A moment bootstrap for the ionic Hubbard model on the two-leg ladder at n = 1

Spin-½ electrons move on an infinite one-dimensional lattice with sites A, B, C and D in each cell. Each cell's bonds, with the far end's cell offset in brackets, are of two types:
  α (legs): A–C, B–D, C–A(1), D–B(1)
  β (rungs): A–B, C–D
Each site has three bonds.

  H = −Σ_bonds t T_ij + Σ_sites [(U/2) q_i² + ε q_i],

with T_ij = Σ_σ (c†_iσ c_jσ + h.c.) and q_i = n_i − 1. Here t = 1 and U = 16; ε = 0.5 on A and D; ε = −0.5 on B and C. There is n = 1 electron per site, and e is the ground-state energy per site. Which families of operators raise the lower bound on e most?

Bounds on e are rounded outwards (lower ones down, upper ones up). Gaps and percentages come from the rounded bounds.

For any operators O_a, the matrix ⟨O_a† O_b⟩ is positive semidefinite. The expectation values (moments) of a ground state averaged over the symmetries of H, particle–hole included, obey this. So the least energy of all symmetric moments that do, and that have the given density, is a lower bound, which a sum of squares certifies. Sites are named by position, so B1 is site B of cell 1. The equations of motion
  [c↑(A1), H] = −[c↑(C0) + c↑(B1) + c↑(C1)] + 0.5 c↑(A1) + 16(n↓(A1) − ½) c↑(A1),
  [c↑(B1), H] = −[c↑(D0) + c↑(A1) + c↑(D1)] − 0.5 c↑(B1) + 16(n↓(B1) − ½) c↑(B1)
suggest which O to try.

Positive density matrices on single bonds, kept throughout, give e ≥ −1.0028. At that optimum the amplitudes g = ⟨c†_i↑ c_j↑⟩ around site A have Σg² = 3 × 0.3006² ≈ 0.271, above Pauli's limit ⟨n↑⟩(1 − ⟨n↑⟩) = 0.494 × 0.506 ≈ 0.250. Operators are taken from windows: those of radius 0 to 4, counted in bonds, around the sites A0 C0 hold 2, 6, 10, 14 and 18 sites. Taking as O every c_i and c†_i in the largest window gives −0.9467. That optimum has Σg² = 3 × 0.237² ≈ 0.169. The site is empty, spin up, spin down or doubly occupied with probabilities 0.0336, 0.4699, 0.4699 and 0.0266, for which Cauchy–Schwarz allows 0.4699(√0.0336 + √0.0266)² ≈ 0.056, so no state has these moments. Adding b_iσ = (2n_i,−σ − 1)c_iσ gives −0.3457. With windows of radius 0, 1, 2, 3 and 4 this bound is −1.0028, −0.3571, −0.3461, −0.3457 and −0.3457.

Upper bounds come from trial states. Uncorrelated sites, filled at random so as to minimize just the on-site terms, have energy 0. A Hartree–Fock state (local spins up to 0.49, hardly any net spin) gives e ≤ −0.1857. Matrix-product states of bond dimension 16, 40 and 100 give e ≤ −0.2239, −0.2307 and −0.2310. A gap is the distance from a lower bound to −0.2310, relative to the energy 0.2310 gained over the uncorrelated sites.

Each round now tries every remaining family and keeps the best. One-site operators fill the window of radius 3, and the others that of radius 2, which has 12 bonds. Here a pair i, j is a bond; a triple i, j, k is any three connected sites; l is two bonds from i; S is the spin. Adjoints and all spin components are included. The 4-site ρ is the density matrix of the sites A0 B0 C0 D0. A ground state also has ⟨[H, O]⟩ = 0, which is tried for number-conserving O of low degree whose equation needs no new moments. Trials above a size limit were skipped. Each entry is the rise of the rounded lower bound, in percent of the distance 0.1147 from −0.3457 to the upper bound, and 0 stands for anything under 0.05.
family | new moments at first | round 1 | round 2 | round 3 | round 4
{n_i, n_i², S_i, c†_i c_j} | 149 | 0 | 0 | 0 | 0
{c_i c_i, c_i c_j} | 57 | 0 | 0 | 0 | 0
q_i c_j | 117 | 14.2 | 0.3 | 0.1 | 0.3
S_i c_j | 154 | 75.8 | kept | kept | kept
c†_i c_j c_j | 117 | 1.7 | 0.3 | 0.1 | 0.3
S_i S_j | 40 | 0 | 0 | 0 | 0
S_i b_j | 154 | 69.8 | 8.0 | kept | kept
c†_i c_j c_k | 1414 | 6.4 | not tried | not tried | not tried
c†_i c_l | 84 | 0 | 0 | 0 | 0
4-site ρ | 275 | 3.3 | 2.1 | 3.1 | kept
⟨[H, O]⟩ = 0 | 0 | 0 | 0 | 0 | 0
Most of what S_i b_j offered in round 1 is also supplied by S_i c_j. Most of what q_i c_j offered in round 1 is also supplied by S_i c_j.

In the ladder each row adds to those above it. The last columns are some uncertified means at one optimum. Sums and limits use their unrounded values.
added | moments | largest matrix | seconds for this solve alone | lower bound | gap | q_i² on A and D | q_i² on B and C | T_ij on α | T_ij on β | S_i·S_j on β | Σg² | its Cauchy–Schwarz limit
bonds only | 18 | 4 | <0.1 | −1.0028 | 334% | 0.101 | 0.101 | 1.202 | 1.202 | −0.674 | 0.271 | 0.090
c_i | 34 | 18 | <0.1 | −0.9467 | 310% | 0.060 | 0.060 | 0.950 | 0.950 | −0.705 | 0.169 | 0.056
b_i | 66 | 36 | <0.1 | −0.3457 | 50% | 0.037 | 0.037 | 0.431 | 0.419 | −0.503 | 0.034 | 0.036
S_i c_j | 220 | 60 | 0.3 | −0.2588 | 12% | 0.031 | 0.031 | 0.351 | 0.313 | −0.372 | 0.022 | 0.030
S_i b_j | 476 | 84 | 0.9 | −0.2496 | 8.1% | 0.030 | 0.030 | 0.331 | 0.310 | −0.396 | 0.020 | 0.029
4-site ρ | 714 | 84 | 1 | −0.2460 | 6.5% | 0.029 | 0.029 | 0.324 | 0.310 | −0.392 | 0.019 | 0.028
c†_i c_j c_j | 921 | 108 | 2 | −0.2457 | 6.4% | 0.029 | 0.029 | 0.324 | 0.309 | −0.392 | 0.019 | 0.028
A spin with three neighbours has Σ_j S_i·S_j ≥ −1.25. In the row 'S_i b_j', site A holds a spin with probability 0.970, which allows −1.213, yet the sum is −1.234. The later rows respect this to 0.01 at that site.

From the bound −0.2457 after round 4, leaving out b_i costs 0.1219; c_i costs 0.1151; S_i c_j costs 0.0114; S_i b_j costs 0.0100; 4-site ρ costs 0.0038; c†_i c_j c_j costs 0.0003.

The gap 0.0147 of the best bound splits among the terms of H by the difference of their uncertified means:
term | coefficient per site | mean in the bound | in the best trial state | part of the gap
q_i² on A and D | 4 | 0.02928 | 0.02723 | −0.0082
q_i on A and D | 0.25 | −0.00338 | −0.00314 | 0.0001
q_i² on B and C | 4 | 0.02928 | 0.02723 | −0.0082
q_i on B and C | −0.25 | 0.00338 | 0.00314 | 0.0001
T_ij on α bonds | −1 | 0.32362 | 0.28874 | 0.0349
T_ij on β bonds | −0.5 | 0.30907 | 0.31704 | −0.0040

Result: −0.2457 ≤ e ≤ −0.2310, a gap of 6.4%. The best mean-field energy found, −0.1857, is too high by 0.0453 to 0.0600.